Proving the ground-state spin of a pentagonal bipyramid as a hopping varies

The seven sites have one orbital each, and the 15 bonds are 1–2–3–4–5–6, 1–5, 1–6, 1–7, 2–6, 2–7, 3–6, 3–7, 4–6, 4–7 and 5–7. The Hamiltonian is H = −t Σ hᵢⱼ + U Σ nᵢ↑nᵢ↓, where hᵢⱼ = Σσ (c†ᵢσ cⱼσ + h.c.) hops along a bond. Here t = −1 and U = 6, so energies are in units of |t|.

Let H(λ) be this Hamiltonian with the hopping on 1–6, 1–7, 2–6, 2–7, 3–6, 3–7 and 4–6 multiplied by λ. E(S) is the finite model's lowest energy with four electrons and total spin S. Which spin is lowest at each point of 0.2 ≤ λ ≤ 0.6?

Lower bounds are rounded down, intervals where the spin is proved are rounded inwards, and those that contain a crossing outwards. Percentages come from the printed intervals.

Values on a grid prove nothing in between, but each E is a minimum of functions linear in λ, and so is concave. It therefore lies above the chord through any two lower bounds, between their points, and below the straight line ⟨H(λ)⟩ of any one trial state, whose slope is that state's hopping energy on the scaled bonds per unit λ. The lower bounds below come from verified Cholesky factorizations (the numbers of multiplets are 196 for S = 0 and 210 for S = 1; 0.2 s in all), and the lines from the lowest state at each point, rounded upwards.

λ | E(0) ≥ | line above E(0) | E(1) ≥ | line above E(1) | other spins ≥
0.2 | −5.1455 | −5.2969 + 0.7574λ | −5.0567 | −5.0701 + 0.0675λ | −4.4900
0.3 | −5.0837 | −5.2249 + 0.4709λ | −5.0767 | −4.9373 − 0.4642λ | −4.5275
0.308 | −5.0801 | −5.2173 + 0.4458λ | −5.0806 | −4.9246 − 0.506λ | −4.5321
0.4 | −5.0535 | −5.1002 + 0.117λ | −5.1493 | −4.7525 − 0.9916λ | −4.6008
0.6 | −5.1727 | −4.1497 − 1.7048λ | −5.4697 | −4.1205 − 2.2485λ | −4.8360

The lines above E(1) from λ = 0.4 and 0.6 meet at λ ≈ 0.50282, at a height of −5.2511. The nearest rival chord, under E(0), is at −5.1148 there and clears both ends too, so S = 1 on that whole interval. Between λ = 0.2 and 0.3, the chord under E(1) minus the line −5.2969 + 0.7574λ above E(0) goes from 0.08872 to −0.00702, which gives S = 0 from 0.2 up to 0.292. Between λ = 0.4 and 0.308, the chord under E(0) minus the line −4.7525 − 0.9916λ above E(1) goes from 0.09564 to −0.0221872, which gives S = 1 from 0.4 down to 0.326. The points were chosen one at a time, each near the middle of a long stretch that was still open. Using every interval's chords and the lines from its two ends, they decide this much:

point added | proved | share of the range left open
0.2 and 0.6 | S = 0 on (0.2, 0.249); S = 1 on (0.464, 0.6) | 54%
0.4 | S = 0 on (0.2, 0.272); S = 1 on (0.335, 0.6) | 16%
0.3 | S = 0 on (0.2, 0.3057); S = 1 on (0.3094, 0.6) | 0.93%
0.308 | S = 0 on (0.2, 0.30735); S = 1 on (0.30764, 0.6) | 0.073%

The singlet and the triplet cross somewhere in 0.30735 ≤ λ ≤ 0.30764. At λ = 0.308 their lines' slopes are 0.4458 and −0.506, so raising λ favours the triplet.